Stability against breakup of charges (+5, −2, −2, −1) of masses (5, 5, 3, 1) in a plane

Four point charges move in a continuous plane, with H = Σ pᵢ²/2mᵢ + Σᵢ<ⱼ qᵢqⱼ/rᵢⱼ and ħ = 1. Particles 1 to 4 have charges +5, −2, −2, −1 and masses 5, 5, 3, 1. E is the bottom of the spectrum, at zero total momentum. Labels such as 12 name groups of particles. Is there a bound state, and by how much?

All bounds are rounded outwards (lower ones down, upper ones up). Percentages come from the printed numbers and, except the first trial function's, are rounded down.

By the HVZ theorem the continuum starts at the lowest breakup into two fragments. A trial energy proves binding only against lower bounds on those. A fragment with no attraction counts as 0, and a pair with attraction −g/r and ν = 1/mᵢ + 1/mⱼ has −2g²/ν. Triples are bounded below by a verified local energy (Barta) or by their pairs. Upper bounds come from Gaussians or from their own breakups. Rounded outwards:
12: g = 10, ν = 0.4, energy −500
13: g = 10, ν = 8/15, energy −375
14: g = 5, ν = 1.2, energy [−41.67, −41.66]
123: [−706.60, −703.89], at least 40% below its pair 12
124: [−518.57, −516.74], at least 3.3% below its pair 12
134: [−393.22, −391.80], at least 4.4% below its pair 13

The breakups are:
fragments | their charges | energy
123 + 4 | +1, −1 | [−706.60, −703.89]
124 + 3 | +2, −2 | [−518.57, −516.74]
12 + 34 | +3, −3 | −500
134 + 2 | +2, −2 | [−393.22, −391.80]
13 + 24 | +3, −3 | −375
14 + 23 | +4, −4 | [−41.67, −41.66]
234 + 1 | −5, +5 | 0
The lowest is 123 + 4. If the lowest breakup has oppositely charged fragments, their 1/r tail binds them. Here every breakup is of that type. So the system is bound whatever a trial function gives.

A first trial function is exp(−Σ aᵢⱼrᵢⱼ²), with a₁₂ = 880, a₁₃ = 310, a₁₄ = 1.1 and the rest zero. Its kinetic energy is Σaν ≈ (880 × 0.4 + 310 × 8/15 + 1.1 × 1.2) ≈ 519. Each ⟨1/r⟩ is √(2π/Ω), where Ω is the pair's resistance in a network of conductances aᵢⱼ: Ω₁₂ = 0.001136, Ω₁₃ = 0.003226, Ω₁₄ = 0.9091, Ω₂₃ = 0.004362, Ω₂₄ = 0.9102, Ω₃₄ = 0.9123. The potential energy is −10 × 74.37 − 10 × 44.13 − 5 × 2.629 + 4 × 37.95 + 2 × 2.627 + 2 × 2.624 ≈ −1036. The total, about −517, is 27% short of −706.60.

Sums of such Gaussians, with every aᵢⱼ locally optimized as a random search adds terms, under a growing cap on their widths, give in ball arithmetic the upper bounds U. Margins are relative, and rounded down.
Gaussians | U | margin below −706.60 | below −703.89 (no proof) | seconds
1 | −526 | −25.6% | −25.3% | 0.04
3 | −659 | −6.74% | −6.38% | 0.1
8 | −697 | −1.36% | −0.979% | 0.4
20 | −704.80 | −0.255% | 0.129% | 1.1
60 | −705.85 | −0.107% | 0.278% | 2.9
200 | −706.00 | −0.0850% | 0.299% | 13

The system is bound, as argued above. But U doesn't get below −706.60, so no least binding energy is proved. A separate splitting of H into triples gives E ≥ −710.1, so the binding energy is at most 6.21.

In the last trial state (⟨1/r⟩ is rounded so as to raise the energy, and ⟨r⟩ is uncertified):
pairs | qᵢqⱼ | ⟨1/r⟩ | ⟨r⟩ | ⟨r⟩ of the pair alone
12 | −10 | 94.097 | 0.0217 | 0.0200
13 | −10 | 63.978 | 0.0323 | 0.0267
14 | −5 | 4.2094 | 0.492 | 0.120
23 | +4 | 43.349 | 0.0385 | –
24 | +2 | 4.1353 | 0.492 | –
34 | +2 | 4.0676 | 0.493 | –